The lowest [3,1]D level of four electrons on a many-valley donor of charge 4, by projecting the repulsion

In an isotropic effective-mass model, four electrons with spin and valley labels are bound to a fixed charge Z = 4. In the continuum and in effective hartree, H = Σᵢ(pᵢ²/2 − 4/rᵢ) + Σᵢ<ⱼ 1/rᵢⱼ. The sector [3,1]D has an orbital function of Young symmetry [3,1] (three electrons can share an orbital, but not four), L = 2 and even parity, with multiplets at E₁ ≤ E₂ ≤ …. Enclose E₁.

Bounds and ranges are rounded outwards (lower ends down, upper ends up), with the blocks' levels rounded down. The shares kept and each step's gap come from the printed numbers.

Without repulsion the orbitals lie at −8/n², and [3,1]D begins with 1s³3d at −24.889; 1s³4d at −24.5. So E₁ ≥ −24.889. As Z → ∞ the lowest level becomes 1s³3d. The hydrogenic Slater integrals of 1s³3d, in units of Z, are F⁰ = 5/8 for 1s²; F⁰ = 1819/16384, G² = 81/65536 for 1s3d.

For a projector P on pair functions, Cauchy–Schwarz gives 1/r₁₂ ≥ P(P r₁₂ P)⁻¹P (Bazley). With a single function this replaces ⟨1/r₁₂⟩ by 1/⟨r₁₂⟩. At Z = 4 the six pairs of 1s³3d [3,1]D are:
pair | number | ⟨1/r₁₂⟩ | ⟨r₁₂⟩ | share kept
1s² [2]S | 3 | F⁰ = 2.500 | 0.5469 | 73%
1s3d [1,1]D | 2 | F⁰ − G²/5 = 0.4431 | 2.653 | 85%
1s3d [2]D | 1 | F⁰ + G²/5 = 0.4451 | 2.653 | 85%
Summed over pairs, that keeps 6.62 of a repulsion of 8.83.

Let P cover all pairs from 1s, 3d, so that an electron outside this set feels no repulsion. Lower all omitted orbitals of each l to the first of them, written for instance ≥4d (Fox). This comparison Hamiltonian splits into blocks. The inner block, with all four in the set, has seven states, starting at −18.273. The others have infinitely degenerate levels. Here are the lowest few, one for each symmetry of the core, which is named by its largest component:
1s³ [3]S + ≥4d: −18.515 − 8/16 ≥ −19.015
1s² [2]S + ≥2p, ≥2p: −14.172 − 8/4 − 8/4 ≥ −18.172
1s²3d [2,1]D + ≥2s: −14.307 − 8/4 ≥ −16.307
1s²3d [3]D + ≥2s: −14.307 − 8/4 ≥ −16.307
The first undercuts −18.273, so E₁ ≥ −19.015.

Next we add hydrogenic shells or compact orbitals r^(l+j) exp(−8r), j = 0, 1, …, whose one-electron levels are also replaced by lower bounds. Compact (1,1) means one s and one p in all. At each step E₁ lies above the lesser of the two block columns, and below full CI in the same orbitals, all verified in interval arithmetic. Gaps are relative to 7.544, the best CI energy's rise above −24.889, and times leave out the integrals and the other moves.
step | added | states | inner block's lowest level | lowest other block | CI | gap | seconds | other moves tried, and their gaps
1 | 1s, 3d | 7 | −18.273 | [3]S + ≥4d at −19.015 | −16.057 | 39% | 0.1 | –
2 | compact (1,1) | 40 | −17.651 | [3]S + ≥4d at −18.389 | −16.341 | 27% | 0.1 | 4d–5d: 29%
3 | 4d–5d | 467 | −17.940 | [3]S + ≥6d at −18.112 | −16.830 | 17% | 0.3 | compact (2,2,1): 19%
4 | compact (2,2,1) | 1968 | −17.613 | [3]S + ≥6d at −17.785 | −17.148 | 8.4% | 0.5 | 6d–7d: 16%
5 | compact (3,3,2,1) | 8452 | −17.487 | [2]S + ≥2p, ≥2p at −17.704 | −17.278 | 5.6% | 2.6 | 2p, 6d–7d: 6.9%
6 | 2p, 6d–7d | 23343 | −17.490 | [3]S + ≥8d at −17.559 | −17.287 | 3.6% | 6.4 | –
7 | compact (5,4,3,2) | 60684 | −17.441 | [3]S + ≥8d at −17.510 | −17.345 | 2.2% | 16 | 8d–9d: 3.0%
Step 3 moves the limiting block's ≥4d to ≥6d, worth 8(1/16 − 1/36) = 0.278, and the bound, now set by [3]S + ≥6d, gains 0.277. Step 6 moves the limiting block's ≥2p to ≥3p for two electrons, worth 8(1/4 − 1/9 + 1/4 − 1/9) = 2.22, and the bound, now set by [3]S + ≥8d, gains 0.145. The block [3]S + ≥8d still limits the last step. Further shells weren't added, within the limits set on the ladder. Thus −17.510 ≤ E₁ ≤ −17.345, from step 7.

These diagnostics are uncertified, and use unrounded values. The last CI state's repulsion of 6.27 comes mainly from the pair symmetries below. The fourth column is the share that the projection misses in each step's own CI state, or a dash if that has no such pairs. The last is how far the lowest inner level, whichever state that then is, falls if this symmetry's repulsion is dropped.
symmetry | pairs | repulsion | missed at steps 1–7 | fall
[2]S | 2.99 | 5.92 | 27%, 6.7%, 6.7%, 2.7%, 1.8%, 1.8%, 1.4% | 6.62
[1,1]D | 2.00 | 0.222 | 15%, 15%, 0.54%, 0.56%, 0.58%, 0.18%, 0.20% | 0.449
[2]D | 1.00 | 0.112 | 15%, 15%, 0.54%, 0.63%, 0.60%, 0.21%, 0.22% | 0.169
[2]P° | 0.01 | 0.0135 | –, 21%, 21%, 7.1%, 3.5%, 3.4%, 2.6% | 0.0156
In all 0.083 is missed, 99% of it in [2]S pairs, against a last gap of 0.165 that includes a drop of 0.069 to the block [3]S + ≥8d. Traces aside, the CI state (in brackets, the inner block's) has 2.993 (2.994) s, 0.006 (0.006) p and 1.000 (1.000) d electrons, and in unscreened orbitals it includes 41% (40%) 1s³5d, 31% (32%) 1s³4d, 14% (13%) 1s³6d and 4.0% (4.3%) 1s³3d.

The [3,1]D continuum starts at the lowest [3]S level of three electrons, which a separate calculation puts in [−17.30, −17.29]. So E₁ is bound by 0.04 to 0.22. With the inner block's next level in place of its lowest, the best step gives only E₂ ≥ −17.510, which proves no gap above E₁.

Beyond first order, Δ = E₁ + (14/9)Z² − 2.20782Z lies in [−1.453, −1.287]. Projection and CI at other charges give:
Z = 6 (1s, 3d–5d, 4f + 14 compact): E₁ in [−44.212, −44.044], Δ in [−1.459, −1.290]
Z = 10 (1s, 3d–5d + 14 compact): E₁ in [−135.121, −134.754], Δ in [−1.644, −1.276]